When does the well e^(−r) + 10e^(−4r) first bind in the s wave? Pointwise and averaged bounds

Take H = −∇² − g v(r) (ħ = 1, mass ½) in the continuum in three dimensions, with v(r) = e^(−r) + 10e^(−4r). Bound states with ℓ = 0 appear at g = g₁, g₂, …. Write the radial function at zero energy as f/r, and bound g₁ by iterating from f₀ = 1 − e^(−r). Compare the start 1 − e^(−2r), and the case of v multiplied by e^(−r).

Bounds are rounded outwards (lower ones down, upper ones up), and Temple's parameter ρ is rounded down. Errors and gaps come from the printed numbers.

Let h = Gf be the bounded solution of −h″ = v f with h(0) = 0. G has a positive kernel and eigenvalues 1/gⱼ, so g₁ lies between the extremes of f/Gf for any positive f (Collatz–Wielandt). Put fₙ₊₁ = Gfₙ.

v f₀ = e^(−r) − e^(−2r) + 10e^(−4r) − 10e^(−5r)
f₁ = 39/40 − e^(−r) + e^(−2r)/4 − 5e^(−4r)/8 + 2e^(−5r)/5
f₀/f₁ has an interior minimum just above 0.951 at r ≈ 0.27, and has an interior maximum just below 1.027 at r ≈ 3.0.
v f₁ = 39e^(−r)/40 − e^(−2r) + e^(−3r)/4 + 39e^(−4r)/4 − 85e^(−5r)/8 + 29e^(−6r)/10 − 25e^(−8r)/4 + 4e^(−9r)
f₂ = 100511/103680 − 39e^(−r)/40 + e^(−2r)/4 − e^(−3r)/36 − 39e^(−4r)/64 + 17e^(−5r)/40 − 29e^(−6r)/360 + 25e^(−8r)/256 − 4e^(−9r)/81
f₁/f₂ has an interior minimum just above 0.982 at r ≈ 0.055, and has its maximum (39/40)/(100511/103680) = 101088/100511 ≈ 1.0057 at r = ∞. Then f₃ and f₄ are found in the same way, but not written out.

G is symmetric, so aᵢ₊ⱼ = ∫₀^∞ v fᵢ fⱼ dr depends only on i + j, and each aₖ/aₖ₊₁ is a Rayleigh quotient above g₁.
a₀ = 1 − 1 + 1/3 + 5/2 − 4 + 5/3 = 1/2 = 0.5
a₁ = 39/40 − 79/80 + 5/12 + 19/8 − 163/40 + 541/240 − 29/70 − 25/32 + 41/36 − 2/5 = 5057/10080 ≈ 0.5016865, a₀/a₁ = 5040/5057 ≈ 0.9966383
a₂ = 322727/640640 ≈ 0.5037572, a₁/a₂ = 2892604/2904543 ≈ 0.9958895
a₃ ≈ 0.50593228, a₂/a₃ ≈ 0.9957008
a₄ ≈ 0.50814174, a₃/a₄ ≈ 0.9956519

Temple's inequality needs a number ρ ≤ g₂. Here Tr G = ∫ r v dr = 13/8 = 1.625, so g₁ ≤ a₁/a₂ ≤ 0.9959 gives g₂ ≥ 1/(13/8 − 1/0.9959) ≥ 1.61. With ρ = 1.61, g₁ ≥ (ρaₖ₊₁ − aₖ)/(ρaₖ₊₂ − aₖ₊₁) if the numerator is positive, and k = 0 gives about 0.307715/0.309363. The row for fₙ gives the extremes of fₙ₋₁/fₙ, and then Temple's lower and Rayleigh's upper bound from the unrounded moments up to a₂ₙ, each pair with its relative gap.

iterate | least ratio | greatest | gap/g₁ | Temple | Rayleigh | gap/g₁
f₁ | 0.951 | 1.027 | 7.6% | 0.99467 | 0.99589 | 0.12%
f₂ | 0.982 | 1.006 | 2.4% | 0.995572 | 0.995652 | 0.0080%
f₃ | 0.9919 | 0.9985 | 0.66% | 0.9956303 | 0.9956358 | 0.00055%
f₄ | 0.99466 | 0.99638 | 0.17% | 0.99563433 | 0.995634699 | 0.000037%

A validated node count gives 0.9956346184 < g₁ < 0.9956346185, and g₂ ≈ 3.811. Measured from the middle of that interval, the last step divided the least ratio's error by 3.8 and Rayleigh's by 15. Knowing g₂ ≥ 3.81 would raise Temple's bound at f₂ to 0.995634577, and cut its error from 0.0063% to 4.2×10⁻⁶%.

Starting instead from f₀ = 1 − e^(−2r):
v f₀ = e^(−r) − e^(−3r) + 10e^(−4r) − 10e^(−6r)
f₁ = 89/72 − e^(−r) + e^(−3r)/9 − 5e^(−4r)/8 + 5e^(−6r)/18
f₀/f₁ has its minimum 1/(89/72) = 72/89 ≈ 0.80899 at r = ∞, and has its maximum, from the slopes, 2/(3/2) = 4/3 ≈ 1.3333 at r = 0. Indeed f₀ − (72/89)f₁ = z(1 − z)(72 − 17z − 25z² + 20z³ + 20z⁴)/89 ≥ 0, with z = e^(−r).
v f₁ = 89e^(−r)/72 − e^(−2r) + 449e^(−4r)/36 − 85e^(−5r)/8 + 25e^(−7r)/18 − 25e^(−8r)/4 + 25e^(−10r)/9
f₂ = 81479/62720 − 89e^(−r)/72 + e^(−2r)/4 − 449e^(−4r)/576 + 17e^(−5r)/40 − 25e^(−7r)/882 + 25e^(−8r)/256 − e^(−10r)/36
f₁/f₂ has its minimum (89/72)/(81479/62720) = 697760/733311 ≈ 0.95152 at r = ∞, and has its maximum, from the slopes, (3/2)/(319/224) = 336/319 ≈ 1.0533 at r = 0. Indeed f₁ − (697760/733311)f₂ = z(1 − z)(9302248 − 3257432z + 2609056z² + 8771841z³ − 12579615z⁴ + 2086605z⁵ + 3510605z⁶ − 1395520z⁷ − 1395520z⁸)/52798392 ≥ 0, with z = e^(−r).
a₀ = 1 − 2/3 + 5/2 + 1/5 − 10/3 + 5/4 = 19/20 = 0.95
a₁ = 17063/18144 ≈ 0.9404211, a₀/a₁ = 86184/85315 ≈ 1.010186
a₂ = 1808453/1921920 ≈ 0.9409616, a₁/a₂ = 48800180/48828231 ≈ 0.9994255
So a₁/a₂ gives g₁ ≤ 0.9995, an error of 0.39% instead of 0.026%, and f₁/f₂ lies between 0.951 and 1.054, a gap of 10% instead of 2.4%.

For v multiplied by e^(−r), from f₀ = 1 − e^(−r):
v f₀ = e^(−2r) − e^(−3r) + 10e^(−5r) − 10e^(−6r)
f₁ = 47/180 − e^(−2r)/4 + e^(−3r)/9 − 2e^(−5r)/5 + 5e^(−6r)/18
f₀/f₁ has an interior minimum just above 1.95 at r ≈ 0.094, and has its maximum 1/(47/180) = 180/47 ≈ 3.8298 at r = ∞.
v f₁ = 47e^(−2r)/180 − e^(−4r)/4 + 49e^(−5r)/18 − 29e^(−7r)/10 + 25e^(−8r)/18 − 4e^(−10r) + 25e^(−11r)/9
f₂ = 1973479/18972800 − 47e^(−2r)/720 + e^(−4r)/64 − 49e^(−5r)/450 + 29e^(−7r)/490 − 25e^(−8r)/1152 + e^(−10r)/25 − 25e^(−11r)/1089
f₁/f₂ has its minimum, from the slopes, (1/2)/(691/3080) = 1540/691 ≈ 2.2287 at r = 0, and has its maximum (47/180)/(1973479/18972800) = 44586080/17761311 ≈ 2.5103 at r = ∞. Indeed f₁ − (1540/691)f₂ = (1 − z)³(2244521 + 6733563z + 5459126z² + 6934330z³ + 8491125z⁴ − 1924377z⁵ − 3029376z⁶ − 4929792z⁷ − 3920000z⁸)/76618080 ≥ 0, with z = e^(−r).
a₀ = 1/2 − 2/3 + 1/4 + 2 − 10/3 + 10/7 = 5/28 ≈ 0.1785714
a₁ = 7379/99792 ≈ 0.07394380, a₀/a₁ = 17820/7379 ≈ 2.414961
a₂ = 53377/1701700 ≈ 0.03136687, a₁/a₂ = 40768975/17294148 ≈ 2.357386
a₃ ≈ 0.013367254, a₂/a₃ ≈ 2.346545
a₄ ≈ 0.0057019457, a₃/a₄ ≈ 2.344332
Tr G = 13/20 = 0.65 and g₁ ≤ a₁/a₂ ≤ 2.358 allow ρ = 4.42. Temple's quotient at f₂ is about 0.0277164/0.0118353, so the moments give 2.3418 ≤ g₁ ≤ 2.34434, while f₁/f₂ lies between 2.22 and 2.52. These gaps are 0.11% and 13% of the node count's g₁ ≈ 2.344.